Closed-walk bounds for the Γ-matrix Kitaev model on a four-coordinated hexagonal net, K = (1, 1)

Spins 3/2, each with five anticommuting Hermitian matrices Γ that square to 1, sit on an infinite four-coordinated hexagonal net. Its 3D cell has six sites (A1 to A6), and A3(0,1,0) is A3 shifted by (0,1,0) cells. Each cell's twelve bonds form two symmetry classes:
class 1, K₁ = 1: A1–A3, A1–A3(0,1,0), A2–A6, A2–A6(−1,0,0), A4–A5, A4–A5(1,1,0) (making chains)
class 2, K₂ = 1: A1–A2, A1–A4(0,0,−1), A2–A4, A3–A5(1,0,−1), A3–A6, A5–A6(−1,0,0) (making chains)
A site uses a different Γ for each of its bonds in H = Σ K ΓᵢΓⱼ. Bound the ground-state energy per site, e, without assuming a flux sector.

Bounds are rounded outwards (lower ones down, upper ones up), and any percentage after “over” down. Gaps come from the printed bounds.

Kitaev's mapping turns H into free Majorana fermions with conserved bond signs uᵢⱼ = −uⱼᵢ = ±1. For the best signs, e = −⟨|ε|⟩/2, averaged over the eigenvalues ε of Mᵢⱼ = iKuᵢⱼ. Row sums show |ε| ≤ 4. The moments μₙ = ⟨εⁿ⟩ count closed walks, and odd loops cancel against their reverses. Let w₁, w₂ be the mean product of iu around these loops, from −1 (π flux) to 1:
w₁: A1–A2–A6–A3, three squares a cell
w₂: A1–A2–A4–A5(1,1,0)–A6(0,1,0)–A3(0,1,0), three hexagons a cell
With ΣK² = 4 at A1,
  μ₂ = 4
  μ₄ = 28 + 4w₁
  μ₆ = 232 + 72w₁ + 6w₂
  μ₈ = 2096 + 1008w₁ + 144w₂ + 80v
where −1 ≤ v ≤ 1 averages the 24 further loops a cell that 8 steps can trace.

Cauchy–Schwarz gives e ≥ −√μ₂/2 ≥ −1.0000. An even polynomial that touches t = |ε| from above at 3/2 and 5/2 uses more:
  17775 + 15244t² − 1328t⁴ + 64t⁶ − 30720t = (2t − 3)²(2t − 5)²(79 + 32t + 4t²) ≥ 0.
Averaging gives 30720⟨|ε|⟩ ≤ 56415 − 704w₁ + 384w₂, which is at most 57503, at w₁ = −1 and w₂ = 1. So e ≥ −57503/61440 > −0.9360.

For a trial sector, take u = 1 along each bond as listed, but −1 on A1–A3 and A4–A5(1,1,0), repeated in every cell. Then w₁ = −1 and w₂ = 1, and this sector has μ₄ = 24 and μ₆ = 166. Hölder's inequality gives e ≤ −√(μ₂³/μ₄)/2 ≤ −0.8164, and polynomials under |ε| of degree 8, 12 and 32 give −0.8949, −0.9096 and −0.9189. An uncertified band sum is −0.9199.

Any even polynomial above |ε| on [0, 4] bounds e from below once every loop is given its worst flux. A linear program picks one of each degree, and Sturm's theorem checks it. An entry keeps the bound of an earlier polynomial, of the same or a lower degree, where that is higher. The last two columns describe the uncertified optimum, and like the gap they use the loop relations.
degree | loop types | e ≥ | with loop relations | relative gap to −0.9189 | touches at t | w₁, w₂
2 | 0 | −1.0000 | −1.0000 | 8.8% | 2.0 | –
4 | 1 | −0.9701 | −0.9701 | 5.6% | 1.8, 4.0 | −1
6 | 2 | −0.9328 | −0.9328 | 1.5% | 1.2, 2.7 | −1, 1
8 | 5 | −0.9328 | −0.9308 | 1.3% | 1.2, 2.6, 4.0 | −1, 1
10 | 21 | −0.9326 | −0.9252 | 0.69% | 1.0, 2.1, 2.8 | −0.97, 1
12 | 90 | −0.9326 | −0.9240 | 0.56% | 0.9, 1.8, 2.8, 4.0 | −1, 1
The 2442 loop relations at degree 12 are among the linear inequalities that follow when two loops' signs fix that of a third.

The best lower bound is the table's entry for degree 12 with loop relations, from a separate polynomial that isn't printed. So −0.9240 ≤ e ≤ −0.9189. At degree 12 with the loop relations, w₁ ≥ −0.72 would force e ≥ −0.9187, so over 86% of those squares have π flux; and w₂ ≤ 0.57 would force e ≥ −0.9187, so over 78% of those hexagons have zero flux.